A donor with three different masses

The masses along x, y and z are 1, 1.25 and 5/3. In effective atomic units H = ½p_x² + 0.4p_y² + 0.3p_z² − 1/r. Enclose E, the lowest level with odd parity under x → −x, even parity under y → −y and even parity under z → −z, in the 3D continuum.

Bounds are rounded outwards (lower ones down, upper ones up), and each ε up to which W ≥ 0 is proved is rounded down. Gaps and percentages come from the printed numbers.

Lowering every inverse mass to 0.6 leaves a Coulomb level with n = 2, so E ≥ −1/(2·0.6·2²) ≥ −0.2084. The kinetic energy contains 0.3(p_x² + p_y² + p_z²), 0.1(p_x² + p_y²) and 0.1p_x². Each can take part of the charge, as a Coulomb problem in 3, 2 and 1 dimensions with n ≥ 2, 3/2 and 1. Shares in the ratio 2.4 : 0.45 : 0.2 give E ≥ −1/6.1 ≥ −0.1640. From above, the trial function r e^(−λr) with nℓ, abs(m) = 2p, 1 has ⟨H⟩ = 0.44λ² − 0.5λ, and λ = 0.57 gives E ≤ −0.1420.

To prove E ≥ ε, show that H − ε has no negative eigenvalue. For a share t of the kinetic energy, write H − ε = [t(p² + λ²)/2 − 1/r] + W. The bracket is diagonal in the Sturmians, which are Coulomb functions with the common exponent λ and ⟨1/r⟩ = 1. Its entries are tλn − 1, with n = radial nodes + ℓ + 1, so only the first few are negative. W is a sum of squares ‖Xψ‖². Projecting each Xψ on a few Sturmians can only lower it, and leaves a finite matrix (Bazley–Fox).

Take t = 0.6, λ = 0.7 and ε = −0.1471, so that W = 0.2p_x² + 0.1p_y² + 0.0001. Drop the last term, which is positive. Let c₁ to c₈ be ψ's coefficients on (nℓ, abs(m)) = (2p, 1), (3p, 1), (4p, 1), (4f, 3), (4f, 1), (5p, 1), (5f, 3), (5f, 1). The bracket is nonnegative on all others, and on these it gives
  −0.16c₁² + 0.26c₂² + 0.68c₃² + 0.68c₄² + 0.68c₅² + 1.1c₆² + 1.1c₇² + 1.1c₈².
Projected on n ≤ 4, the term in p_x² adds
  0.1644(c₁ + (33/74)c₂ − (8√10/185)c₃ − (18/37)c₄ + 0.3768c₅ − (6√5/185)c₆ − (9√2/74)c₇ + (9√30/370)c₈)²
  + 0.1873(c₂ + (7√10/55)c₃ + (1/33)c₄ − (√15/165)c₅ − (4√5/55)c₆ − (3√2/11)c₇ + (3√30/55)c₈)²
  + 0.1604(c₃ + (√10/42)c₄ − (√6/42)c₅ + (√2/2)c₆ + (2√5/21)c₇ − (2√3/21)c₈)²
  + 0.08000(c₄ + (√2/4)c₇)²
  + 0.08000(c₅ + (√2/4)c₈)²
  + 0.07000(c₆)²
  + 0.07000(c₇)²
  + 0.07000(c₈)².
The term in p_y² adds
  0.02667(c₁ + (3/8)c₂ − (√10/10)c₃ + (3/2)c₄ + (√15/10)c₅ − (3√5/40)c₆ + (3√2/8)c₇ + (√30/40)c₈)²
  + 0.02625(c₂ − (√5/5)c₆ + √2 c₇ + (√30/15)c₈)².
The sum has the diagonal 0.0311, 0.510, 0.876, 0.860, 0.788, 1.26, 1.28, 1.21. Eliminating c₈ down to c₁ gives the pivots 1.21, 1.28, 1.26, 0.787, 0.857, 0.867, 0.496, 0.0083. With no negative pivots, E ≥ −0.1471.

Now every square is projected on n ≤ N + 1 and ℓ ≤ max ℓ + 1. The upper bound is Rayleigh–Ritz's on n ≤ N, with its own λ, and both are checked in interval arithmetic.
N | max ℓ | functions | λ | t | lower | upper | gap/binding | seconds, given λ
2 | 1 | 1 | 0.7 | 0.59 | −0.1456 | −0.1419 | 0.026 | 0.02
3 | 2 | 2 | 0.7 | 0.59 | −0.14471 | −0.1420 | 0.019 | 0.02
4 | 3 | 5 | 0.9 | 0.35 | −0.14393 | −0.143663 | 0.0019 | 0.02
6 | 5 | 14 | 1 | 0.28 | −0.143766 | −0.1437305 | 2.5e-4 | 0.02
8 | 7 | 30 | 1.2 | 0.19 | −0.1437435 | −0.1437341 | 6.5e-5 | 0.02
11 | 10 | 70 | 1.2 | 0.19 | −0.1437370 | −0.14373532 | 1.2e-5 | 0.03
15 | 11 | 154 | 1.5 | 0.12 | −0.14373559 | −0.143735402 | 1.3e-6 | 0.05
21 | 13 | 336 | 1.5 | 0.12 | −0.143735440 | −0.143735409 | 2.2e-7 | 0.1
The binding energy obeys 0.143735409 ≤ −E ≤ 0.143735440, and relative gaps use its lower end. The earlier lower bounds fall short of the best upper one by 45% (heaviest mass), 14% (split charge) and 2.3% (the worked projection).

At N = 11 and ε = −0.1437370, W = 0.405p_x² + 0.305p_y² + 0.205p_z² + 0.006937. Without the term in p_x², the bound is −0.37; without p_y², the bound is −0.181; without p_z², the bound is −0.171.

Keeping only the lowest angular momenta, at N = 11 and the same λ, with t searched afresh:
max ℓ | its weight in ψ at N = 21 (uncertified) | lower | upper
1 | 0.9904 | −0.1458 | −0.1420
3 | 0.0095 | −0.143757 | −0.143710
5 | 8.5e-5 | −0.1437372 | −0.14373501
7 | 8.0e-7 | −0.1437370 | −0.14373531

At N = 11 and λ = 1.2, a small t leaves more Sturmians with tλn < 1, and a large t makes W ≥ 0 fail sooner:
t | 1/(tλ) | W ≥ 0 is proved up to ε = | lower
0.02 | 41.7 | −0.0144 | none found
0.05 | 16.7 | −0.0360 | none found
0.1 | 8.33 | −0.0720 | −0.1437375
0.19 | 4.39 | −0.1368 | −0.1437370
0.38 | 2.19 | −0.2736 | −0.274

The best Ritz function's moments (uncertified), with the first trial's in brackets, are ⟨1/r⟩ ≈ 0.287 (0.285), ⟨x²⟩ ≈ 15.0 (13.8), ⟨y²⟩ ≈ 4.28 (4.62), ⟨z²⟩ ≈ 3.53 (4.62), ⟨p_x²⟩ ≈ 0.181 (0.195), ⟨p_y²⟩ ≈ 0.0698 (0.0650) and ⟨p_z²⟩ ≈ 0.0838 (0.0650).

Other levels, bounded the same way:
sector | level | lower | upper | level − E ≥ | ≤
even in x, even in y, even in z | 1 | −0.63475 | −0.63468 | −0.49102 | −0.49094
even in x, even in y, odd in z | 1 | −0.17622 | −0.17619 | −0.03249 | −0.03245
even in x, odd in y, even in z | 1 | −0.15755 | −0.15753 | −0.01382 | −0.01379

Varying the mass along z:
mass along z | binding at least | at most
0.5 | 0.11176 | 0.11177
7/6 | 0.13458 | 0.13459
5/3 | 0.14373 | 0.14374
7/3 | 0.15199 | 0.15202